Proving Temple's hypothesis for ¹A₁g, ³E₁u and ¹E₁u in H₇⁵⁺ (centred hexagon, R = 3 bohr)

Two electrons move in the continuum around fixed nuclei: H(2), H(3), H(4), H(5), H(6) and H(7) go round a regular hexagon, at a distance R from H(1) at its centre, where R = 3. In atomic units Ĥ = h₁ + h₂ + 1/r₁₂, with h = −∇²/2 − 1/r_H(1) − 1/r_H(2) − 1/r_H(3) − 1/r_H(4) − 1/r_H(5) − 1/r_H(6) − 1/r_H(7). Energies omit the nuclear repulsion, 12·1/3 + 6·1/5.196 + 3·1/6 ≈ 5.655. The point group is D6h, with H(1) at (0, 0, 0) and H(2) at (3.00, 0, 0) and the others placed by symmetry. In each of the sectors ¹A₁g (totally symmetric), ³E₁u (transforming like x) and ¹E₁u, the levels are E₀ ≤ E₁ ≤ …, with each multiplet counted once. How much repulsion must a bound on E₁ keep for Temple's inequality to bound E₀?

Bounds are rounded outwards (lower ones and ρ down, upper ones up). Gaps and widths come from the printed numbers, and the gaps are rounded up.

For a normalized ψ of K symmetrized correlated Gaussians, λ = ⟨Ĥ⟩ is an upper bound and r = (Ĥ − λ)ψ is the residual. If λ < ρ ≤ E₁, then (Ĥ − E₀)(Ĥ − ρ) ≥ 0, which gives Temple's E₀ ≥ λ − ‖r‖²/(ρ − λ). Even with half its kinetic energy, h is certified to stay above −3.6. So with T the electrons' kinetic energy and any s > 0, Ĥ + c ≥ (T + s)/2 for c = 7.2 + s/2. Dividing the product by Ĥ + c discounts the residual's short wavelengths, and gives the weighted bound E₀ ≥ λ − μ(ρ + c)/(ρ − λ) for a certified μ ≥ 2⟨r|(T + s)⁻¹|r⟩. Both norms are rounded up far enough to cover the rounding of λ.

The states of h below −1.03 are counted by the eigenvalues above 1 of its Birman–Schwinger kernel. Expanding that in 1428 Sturmians, with a bound on the rest, shows that eigenvalue number 26 is at most 0.976, so there are only 25: 4×a₁g + 3×e₁u + 3×e₂g + b₁u + 3×a₂u + e₁g + b₂u + e₂u. Gaussian orbitals |i⟩ approximate those. Bounds on their residuals prove h ≥ Σ eᵢ|i⟩⟨i| − 1.03(1 − P), where P projects on all 25. These are the main ones used below, with their radius about the centre of charge, their mean inverse distance from each kind of centre (which shows where they sit) and their e:

orbital | √⟨r²⟩ | ⟨1/r_H(1)⟩ | ⟨1/r_H(2)⟩ | e
1a₁g | 1.79 | 0.94 | 0.35 | −2.5274
1e₁u | 2.82 | 0.41 | 0.39 | −2.1754
2a₁g | 2.86 | 0.66 | 0.38 | −2.0046
1e₂g | 3.13 | 0.35 | 0.40 | −1.9282
2e₁u | 3.3 | 0.46 | 0.32 | −1.4359
4a₁g | 4.6 | 0.39 | 0.26 | −1.2090

Without repulsion a configuration has its bare energy, the sum of its e. A state with an electron outside P is only known to lie above −2.5274 − 1.03 = −3.5574, a ceiling on every bound from these orbitals. Bazley's projection restores part of the repulsion: by Cauchy–Schwarz, 1/r₁₂ is at least the operator that is (Q r₁₂ Q)⁻¹ on a set Q of configurations and 0 elsewhere, so that replacement lowers every level. A bound is set either by an eigenvalue of the matrix inside Q or by something left outside. Q starts from the lowest two configurations. Each later step adds the lowest one outside if that holds the bound down, and otherwise the one that gains most at that step. The first few give a certificate: with their bare energies D on a diagonal and a rounded matrix M ≥ Q r₁₂ Q, completing squares in D + M⁻¹ − x leaves as many negative ones as there are eigenvalues below x. That is done with the exact M⁻¹ and shown rounded, without terms under 0.0005, and rounding M and x can leave it a little below the table's row for the same configurations. The conclusions use each table's last row, and not these short certificates. Each table also shows how far below λ the two bounds on E₀ fall with that ρ, rounded up.

¹A₁g has 4·5/2 (a₁g⊗a₁g) + 3·4/2 (e₁u⊗e₁u) + 3·4/2 (e₂g⊗e₂g) + 1·2/2 (b₁u⊗b₁u) + 3·4/2 (a₂u⊗a₂u) + 1·2/2 (e₁g⊗e₁g) + 1·2/2 (b₂u⊗b₂u) + 1·2/2 (e₂u⊗e₂u) = 32 configurations. With K = 128 (120 s), λ = −4.5768331, ‖r‖² = 0.0158, s = 1, c = 7.7 and μ = 6.83×10⁻⁶.

added to Q | its bare energy | ρ set by | ρ | ρ − λ | Temple gap | weighted gap
nothing |  | 1a₁g 2a₁g | −4.532 | 0.0448331 | 0.353 | 0.0004827
(1a₁g)² | −2.5274 − 2.5274 = −5.0548 | 1a₁g 2a₁g | −4.532 | 0.0448331 | 0.353 | 0.0004827
1a₁g 2a₁g | −2.5274 − 2.0046 = −4.5320 | (1e₁u)² | −4.351 | 0.2258331 | 0.0700 | 0.0001013
(1e₁u)² | −2.1754 − 2.1754 = −4.3508 | Q's matrix | −4.147 | 0.4298331 | 0.0368 | 0.0000565
1e₁u 2e₁u | −2.1754 − 1.4359 = −3.6113 | Q's matrix | −4.137 | 0.4398331 | 0.0360 | 0.0000554
(2a₁g)² | −2.0046 − 2.0046 = −4.0092 | Q's matrix | −4.131 | 0.4458331 | 0.0355 | 0.0000547
1a₁g 4a₁g | −2.5274 − 1.2090 = −3.7364 | Q's matrix | −4.125 | 0.4518331 | 0.0350 | 0.0000541
all 32 |  | Q's matrix | −4.116 | 0.4608331 | 0.0343 | 0.0000532

Dropping the repulsion already gives ρ > λ. For the first three, with x = −4.148:

rows of M | rows of M⁻¹, to four decimals | diagonal of D + M⁻¹ − x
2.29  −0.80  0.55 | 0.4889  0.1181  −0.0456 | −0.4179
−0.80  2.96  −0.91 | 0.1181  0.3954  0.0833 | 0.0114
0.55  −0.91  3.54 | −0.0456  0.0833  0.3110 | 0.1082

The quadratic form is about −0.418(v₁ − 0.283v₂ + 0.109v₃)² + 0.113(v₃ + 0.622v₂)² + 0.0010v₂². Outside Q nothing is below (2a₁g)² at −4.0092, so E₁ ≥ −4.148, against the table's −4.147.

³E₁u has 4·3 (a₁g⊗e₁u) + 3·3 (e₁u⊗e₂g) + 3·1 (e₂g⊗b₁u) + 3·1 (e₂g⊗b₂u) + 3·1 (a₂u⊗e₁g) + 1·1 (e₁g⊗e₂u) = 31 configurations. With K = 128 (110 s), λ = −4.396339, ‖r‖² = 0.0194, s = 1, c = 7.7 and μ = 1.92×10⁻⁵.

added to Q | its bare energy | ρ set by | ρ | ρ − λ | Temple gap | weighted gap
nothing |  | 1e₁u 2a₁g | −4.180 | 0.216339 | 0.0897 | 0.000313
1a₁g 1e₁u | −2.5274 − 2.1754 = −4.7028 | 1e₁u 2a₁g | −4.180 | 0.216339 | 0.0897 | 0.000313
1e₁u 2a₁g | −2.1754 − 2.0046 = −4.1800 | 1e₁u 1e₂g | −4.104 | 0.292339 | 0.0664 | 0.000237
1e₁u 1e₂g | −2.1754 − 1.9282 = −4.1036 | 1a₁g 2e₁u | −3.964 | 0.432339 | 0.0449 | 0.000166
1a₁g 2e₁u | −2.5274 − 1.4359 = −3.9633 | Q's matrix | −3.932 | 0.464339 | 0.0418 | 0.000156
2a₁g 2e₁u | −2.0046 − 1.4359 = −3.4405 | Q's matrix | −3.923 | 0.473339 | 0.0410 | 0.000154
1e₂g 2e₁u | −1.9282 − 1.4359 = −3.3641 | Q's matrix | −3.919 | 0.477339 | 0.0407 | 0.000153
all 31 |  | Q's matrix | −3.915 | 0.481339 | 0.0404 | 0.000151

Dropping the repulsion already gives ρ > λ. For the first three, with x = −3.934:

rows of M | rows of M⁻¹, to four decimals | diagonal of D + M⁻¹ − x
3.51  −0.82  0.52 | 0.3021  0.0536  −0.0317 | −0.4667
−0.82  4.27  −0.60 | 0.0536  0.2488  0.0308 | 0.0028
0.52  −0.60  3.94 | −0.0317  0.0308  0.2627 | 0.0931

The quadratic form is about −0.467(v₁ − 0.115v₂ + 0.068v₃)² + 0.0952(v₃ + 0.285v₂)² + 0.0012v₂². Outside Q nothing is below 1a₁g 2e₁u at −3.9633, so E₁ ≥ −3.9633.

¹E₁u has 4·3 (a₁g⊗e₁u) + 3·3 (e₁u⊗e₂g) + 3·1 (e₂g⊗b₁u) + 3·1 (e₂g⊗b₂u) + 3·1 (a₂u⊗e₁g) + 1·1 (e₁g⊗e₂u) = 31 configurations. With K = 128 (98 s), λ = −4.298943, ‖r‖² = 0.0233, s = 1, c = 7.7 and μ = 2.80×10⁻⁵.

added to Q | its bare energy | ρ set by | ρ | ρ − λ | Temple gap | weighted gap
nothing |  | 1e₁u 2a₁g | −4.180 | 0.118943 | 0.196 | 0.000829
1a₁g 1e₁u | −2.5274 − 2.1754 = −4.7028 | 1e₁u 2a₁g | −4.180 | 0.118943 | 0.196 | 0.000829
1e₁u 2a₁g | −2.1754 − 2.0046 = −4.1800 | 1e₁u 1e₂g | −4.104 | 0.194943 | 0.120 | 0.000517
1e₁u 1e₂g | −2.1754 − 1.9282 = −4.1036 | 1a₁g 2e₁u | −3.964 | 0.334943 | 0.0696 | 0.000313
1a₁g 2e₁u | −2.5274 − 1.4359 = −3.9633 | Q's matrix | −3.906 | 0.392943 | 0.0593 | 0.000271
1e₂g 2e₁u | −1.9282 − 1.4359 = −3.3641 | Q's matrix | −3.901 | 0.397943 | 0.0586 | 0.000268
1e₁u 4a₁g | −2.1754 − 1.2090 = −3.3844 | Q's matrix | −3.900 | 0.398943 | 0.0585 | 0.000267
all 31 |  | Q's matrix | −3.897 | 0.401943 | 0.0580 | 0.000265

Dropping the repulsion already gives ρ > λ. For the first three, with x = −3.907:

rows of M | rows of M⁻¹, to four decimals | diagonal of D + M⁻¹ − x
2.73  −0.09  −0.67 | 0.3855  0.0312  0.0742 | −0.4103
−0.09  3.13  −0.85 | 0.0312  0.3425  0.0813 | 0.0695
−0.67  −0.85  3.84 | 0.0742  0.0813  0.2913 | 0.0947

The quadratic form is about −0.410(v₁ − 0.076v₂ − 0.181v₃)² + 0.108(v₃ + 0.803v₂)² + 0.0020v₂². Outside Q nothing is below 1a₁g 2e₁u at −3.9633, so E₁ ≥ −3.9633.

Below, E₀ is enclosed by λ and the smallest gap. Separate Ritz calculations bound E₁ from above. The width of E₀'s enclosure is given relative to the ionization energy (the ion's ground energy, from a separate trial function, less this level's upper bound: −2.527 + 4.576 = 2.049 for ¹A₁g, −2.527 + 4.396 = 1.869 for ³E₁u, −2.527 + 4.298 = 1.771 for ¹E₁u).

sector | leading configurations of E₀ → E₁ (uncertified) | E₀ | width | E₁ | E₁ − E₀
¹A₁g | (1a₁g)² (84%) → 1a₁g 2a₁g (42%) | [−4.5768863, −4.5768331] | 0.0026% | [−4.116, −4.084] | [0.460, 0.493]
³E₁u | 1a₁g 1e₁u (96%) → 1e₁u 2a₁g (88%) | [−4.396490, −4.396339] | 0.0081% | [−3.915, −3.905] | [0.481, 0.492]
¹E₁u | 1a₁g 1e₁u (93%) → 1e₁u 2a₁g (58%) | [−4.299208, −4.298943] | 0.015% | [−3.897, −3.889] | [0.401, 0.411]

The second Ritz value of ψ's Gaussians, −3.883 in ¹E₁u, is above E₁ and would be a false ρ. The lowest triplet is ³E₁u, as the same methods give ³A₁g ≥ −4.2087, ³E₂g ≥ −4.1516, ³A₂g ≥ −4.0733 and at least −4.0025 in every other sector.